How low can the lattice energy of rigid-ion CaZrF₆ be, over all crystal structures?

Ions are modelled as classical hard spheres with central point charges: Ca²⁺ of radius 1 Å, Zr⁴⁺ of radius 0.75 Å and F⁻ of radius 1.35 Å. Two ions that don't overlap have the energy Z_i Z_j/r, with r in Å, so the unit is e²/(4πε₀ Å), about 14.4 eV. The radii only define a model, which needn't reproduce a real compound. Bound E₀, the infimum of the Ewald energy per formula unit over all periodic arrangements with the composition CaZrF₆, at any density and with any cell.

Bounds are rounded outwards (lower ones down, upper ones up), and the separate crystals' energies up. Gaps come from the printed bounds, as does the final percentage saved, which is rounded up.

Onsager spreads each charge over its ion's surface. By Newton's theorem no pair energy changes, and the total with the self-energies Z²/(2R) is a nonnegative field energy. So E₀ ≥ −(4/1 + 16/0.75 + 6/1.35)/2 ≈ −(4 + 21.3333 + 4.4444)/2 ≥ −14.89. Shells of like sign may overlap, since that only lowers their repulsion. So the cations' shells can grow by δ if the anions' shrink by δ. The best δ solves 4/(1 + δ)² + 16/(0.75 + δ)² = 6/(1.35 − δ)², and δ = 0.59 gives E₀ ≥ −(4/1.59 + 16/1.34 + 6/0.76)/2 ≈ −(2.5157 + 11.9403 + 7.8947)/2 ≥ −11.18.

The contact distances are Ca–Ca 2, Ca–Zr 1.75, Ca–F 2.35, Zr–Zr 1.5, Zr–F 2.1, F–F 2.7, and the radius ratios are 0.74 and 0.56. Each structure type (or its antitype) below has its free parameters tuned within a range and is shrunk until ions touch. Only the nearest shells are listed.
type | F around Ca | F around Zr | touching, to 0.5% | volume (Å³) | E, at most
NaSbF₆ | 6 at 2.35, 24 at 4.92 | 6 at 2.10, 24 at 5.03 | Ca–F, Zr–F | 176 | −8.702
The first is Fm-3m with a = 8.902, Ca at (1/2, 1/2, 1/2), Zr at (0, 0, 0), F at (0.236, 0, 0). Separate crystals, CaF₂ (fluorite type, −2.144) + ZrF₄ (SnF₄ type, −6.627), give −8.771, which is lower.
The NaSbF₆ type lies 2.478 above the better smearing bound. No shells overlap in it, so all of that is field energy.

More generally, replace each pair energy by a smooth h_ij(r) that is no larger beyond contact. If the matrix of Fourier transforms ĥ_ij(k) is positive semidefinite, the sum of h over all pairs and self-pairs is a sum of squares over k, so E₀ ≥ −[h_CaCa(0) + h_ZrZr(0) + 6h_FF(0)]/2. A semidefinite program takes h_ij as a Gaussian-smoothed pair energy plus a polynomial in r² times a Gaussian, and interval arithmetic verifies it. Its dual is the relaxed optimum, a set of neighbour shells (uncertified, and counted only above 0.02 neighbours) that no crystal need have. Gaps are relative to the best lattice energy found.
method | F touching Ca | F touching Zr | h_CaCa(0), h_ZrZr(0), h_FF(0) | lower bound | gap | seconds (per Gaussian width)
ionic radii | – | – | 4.000, 21.333, 0.741 | −14.89 | 70% | –
shifted radii | – | – | 2.516, 11.940, 1.316 | −11.18 | 27% | –
degree 3 | 4.16 | 11.1 | 1.9573, 8.9534, 1.3740 | −9.578 | 9.2% | 0.2
degree 7 | 4.66 | 10 | 1.9599, 8.9214, 1.3144 | −9.384 | 7.0% | 0.7
degree 15 | 4.83 | 9.88 | 1.954, 8.910, 1.312 | −9.368 | 6.8% | 1.6
degree 23 | 4.82 | 9.88 | 1.9544, 8.9100, 1.3116 | −9.367 | 6.8% | 2.5
So −9.367 ≤ E₀ ≤ −8.771.

nearest shells | relaxed optimum | NaSbF₆ type
Ca around Ca | 2.95 at 5.44, 8.01 at 7.82 | 12 at 6.29, 6 at 8.90
Zr around Ca | 5.06 at 4.21, 4.15 at 6.60 | 6 at 4.45, 8 at 7.71
F around Ca | 4.82 at 2.35, 13.5 at 4.22 | 6 at 2.35, 24 at 4.92
Zr around Zr | 8.91 at 3.97, 3.32 at 4.87 | 12 at 6.29, 6 at 8.90
F around Zr | 9.88 at 2.10, 30.3 at 3.96 | 6 at 2.10, 24 at 5.03
F around F | 11.7 at 2.70, 14.5 at 4.11 | 4 at 2.97, 4 at 3.32
Without the hard cores between like charges, the bound falls to −10.07, and the optimum has F–F pairs at 2.03.

So forming CaZrF₆ from the separate crystals above can save at most 6.8% of their lattice energy.